Energy bounds for the spin-3/2 XX–Ising chain with bonds from the substitution A → ABAB, B → AA

An infinite chain has spins Sₙ of length 3/2 (ħ = 1). A bond of type A adds 0.5 (SˣₙSˣₙ₊₁ + SʸₙSʸₙ₊₁) to H, and one of type B adds SᶻₙSᶻₙ₊₁. The letters are those of the infinite word that A → ABAB, B → AA generates. Bound the ground-state energy per site, e.

Bounds are rounded outwards (lower ones down, upper ones up). Gaps come from the printed bounds.

The word begins ABABAAABABAAABABABABABAB. The letter counts transform by [[2, 2], [2, 0]], with leading eigenvalue 1 + √5, so A and B have frequencies (−1 + √5)/2 and (3 − √5)/2. Counting longer words in the substituted ones gives theirs likewise. Share each term equally among the windows of three spins that hold it. H is the sum of the windows' operators, so e is at least the mean of their lowest levels.

bonds | frequency | operator | lowest level
AA | −2 + √5 | 0.25 (Sˣ₁Sˣ₂ + Sʸ₁Sʸ₂) + 0.25 (Sˣ₂Sˣ₃ + Sʸ₂Sʸ₃) | −1.2721
AB | (3 − √5)/2 | 0.25 (Sˣ₁Sˣ₂ + Sʸ₁Sʸ₂) + 0.5 Sᶻ₂Sᶻ₃ | −(3 + 2√15)/8 ≈ −1.3432
BA | (3 − √5)/2 | 0.5 Sᶻ₁Sᶻ₂ + 0.25 (Sˣ₂Sˣ₃ + Sʸ₂Sʸ₃) | −(3 + 2√15)/8 ≈ −1.3432

So e ≥ −1.3265.

On four spins equal shares give −1.2823. Shares may depend on the word, if they still add up along the chain. These optimized and rounded ones do better:

bonds | frequency | operator | lowest level
AAA | (−2 + √5)/2 | 0.1 (Sˣ₁Sˣ₂ + Sʸ₁Sʸ₂) + 0.3 (Sˣ₂Sˣ₃ + Sʸ₂Sʸ₃) + 0.1 (Sˣ₃Sˣ₄ + Sʸ₃Sʸ₄) | −1.2535
AAB | (−2 + √5)/2 | 0.1 (Sˣ₁Sˣ₂ + Sʸ₁Sʸ₂) + 0.2 (Sˣ₂Sˣ₃ + Sʸ₂Sʸ₃) + 0.2 Sᶻ₃Sᶻ₄ | −0.9528
ABA | (3 − √5)/2 | 0.2 (Sˣ₁Sˣ₂ + Sʸ₁Sʸ₂) + 0.6 Sᶻ₂Sᶻ₃ + 0.2 (Sˣ₃Sˣ₄ + Sʸ₃Sʸ₄) | −1.6146
BAA | (−2 + √5)/2 | 0.2 Sᶻ₁Sᶻ₂ + 0.2 (Sˣ₂Sˣ₃ + Sʸ₂Sʸ₃) + 0.1 (Sˣ₃Sˣ₄ + Sʸ₃Sʸ₄) | −0.9528
BAB | (5 − 2√5)/2 | 0.2 Sᶻ₁Sᶻ₂ + 0.1 (Sˣ₂Sˣ₃ + Sʸ₂Sʸ₃) + 0.2 Sᶻ₃Sᶻ₄ | −0.9372

So e ≥ −1.2370.

From above, cut the chain into blocks in symmetrized ground states, so that cut bonds average to zero. For example, open blocks have ground energies −1.401 for A, −2.250 for B, −3.777 for AAA, −3.967 for AAB, −3.214 for ABA and −4.686 for BAB. Optimized cuts give e ≤ −1.024 for blocks of up to 2 spins, −1.086 for 4, −1.116 for 6 and −1.124 for 8. With up to six, the main blocks are BAAAB (71% of the spins), BABAB (22%) and B (7%). After 6 substitutions A and B become blocks of 1344 and 832 spins that tile the chain with the frequencies of A and B. On them, matrix-product states of bond dimension 16 have energies of at most −1552.66 and −961.82, so the mean energy over the mean length gives e ≤ −1.155.

In the optimized lower bounds below, each window may pass to the next any operator on their common spins, which can beat the shares printed above. A gap is the distance to −1.155, as a fraction of |e| ≈ 1.155.

spins | words | equal shares | gap | optimized | gap | time
3 | 3 | −1.3265 | 15% | −1.234 | 6.8% | 0.5 s
4 | 5 | −1.2823 | 11% | −1.174 | 1.6% | 3 s

Hence −1.174 ≤ e ≤ −1.155. The lower bound comes from the optimized windows of four spins in this table, by a separate certificate that is not printed.